A particle in a wavy disc with the harmonics 2 and 6

A hard wall follows (0.8ρ cos t, ρ sin t), with ρ = 1 − 0.2 cos 2t − 0.05 cos 6t. Bound the lowest eigenvalue λ of the continuum −∇² inside.

Bounds, including those on the sums u and v, are rounded outwards (lower ones down, upper ones up). Percentages come from the printed bounds.

The area is 0.817π, so Faber–Krahn gives λ ≥ 7.078. In polar coordinates, these two sums solve −∇²ψ = k²ψ exactly, for k = 2.81 and 3.05:

u = J₀(2.81r) − 0.92 J₂(2.81r) cos 2θ − 0.9 J₄(2.81r) cos 4θ − 12 J₆(2.81r) cos 6θ
v = J₀(3.05r) − 0.95 J₂(3.05r) cos 2θ − 0.96 J₄(3.05r) cos 4θ − 6.5 J₆(3.05r) cos 6θ

Along the part of the wall that symmetry doesn't repeat, with each term rounded to three decimals and left out if that gives zero:

t | r, θ | u on the wall | v on the wall
0° | 0.600, 0.0° | 0.406 − 0.256 − 0.016 − 0.005 = 0.129 | 0.323 − 0.298 − 0.024 − 0.005 = −0.004
7.5° | 0.620, 9.3° | 0.373 − 0.255 − 0.015 − 0.004 = 0.099 | 0.287 − 0.295 − 0.021 − 0.003 = −0.032
15° | 0.674, 18.5° | 0.286 − 0.241 − 0.007 + 0.004 = 0.042 | 0.192 − 0.277 − 0.010 + 0.003 = −0.092
22.5° | 0.744, 27.4° | 0.172 − 0.198 + 0.012 + 0.018 = 0.004 | 0.072 − 0.224 + 0.017 + 0.015 = −0.120
30° | 0.812, 35.8° | 0.066 − 0.119 + 0.039 + 0.025 = 0.011 | −0.036 − 0.132 + 0.055 + 0.021 = −0.092
37.5° | 0.865, 43.8° | −0.013 − 0.017 + 0.060 + 0.005 = 0.035 | −0.115 − 0.018 + 0.084 + 0.005 = −0.044
45° | 0.906, 51.3° | −0.070 + 0.091 + 0.064 − 0.034 = 0.051 | −0.169 + 0.099 + 0.089 − 0.029 = −0.010
52.5° | 0.946, 58.5° | −0.124 + 0.194 + 0.048 − 0.070 = 0.048 | −0.219 + 0.208 + 0.066 − 0.059 = −0.004
60° | 1.002, 65.2° | −0.191 + 0.286 + 0.016 − 0.083 = 0.028 | −0.278 + 0.300 + 0.021 − 0.070 = −0.027
67.5° | 1.077, 71.7° | −0.268 + 0.359 − 0.035 − 0.049 = 0.007 | −0.341 + 0.365 − 0.047 − 0.041 = −0.064
75° | 1.159, 77.9° | −0.334 + 0.403 − 0.100 + 0.063 = 0.032 | −0.385 + 0.394 − 0.134 + 0.052 = −0.073
82.5° | 1.225, 84.0° | −0.371 + 0.419 − 0.161 + 0.226 = 0.113 | −0.401 + 0.392 − 0.211 + 0.185 = −0.035
90° | 1.250, 90.0° | −0.382 + 0.420 − 0.186 + 0.311 = 0.163 | −0.403 + 0.386 − 0.243 + 0.253 = −0.007

A fine grid with a bound on the second derivative proves u ≥ 0.0017 and v ≤ −0.0031 on the whole wall. As v(0) = 1, a nodal domain of v lies inside, so λ ≤ 3.05² = 9.3025. If u were negative somewhere inside, that nodal domain would have the level 2.81², and so by Faber–Krahn an area of at least 0.7324π. For r ≤ 0.3, |Jₘ(x)| ≤ (x/2)ᵐ/m! gives u ≥ J₀(0.843) − 0.084 > 0. The remaining area 0.727π is too small. So u is positive, and by Barta λ ≥ 2.81² = 7.8961. Linear programs for the coefficients, which must leave a margin for the gaps in the grid, give:

highest order | lower | upper | gap/upper | time
0 | 3.70 | none found | – | 0.1 s
2 | 7.45 | 9.71 | 23% | 0.2 s
4 | 7.46 | 9.66 | 23% | 0.3 s
8 | 8.22 | 8.91 | 7.7% | 0.4 s
14 | 8.39 | 8.73 | 3.9% | 0.5 s
22 | 8.43 | 8.70 | 3.1% | 0.7 s
34 | 8.43 | 8.69 | 3.0% | 1.0 s

The best lower bound, 8.43, beats Faber–Krahn by 19%.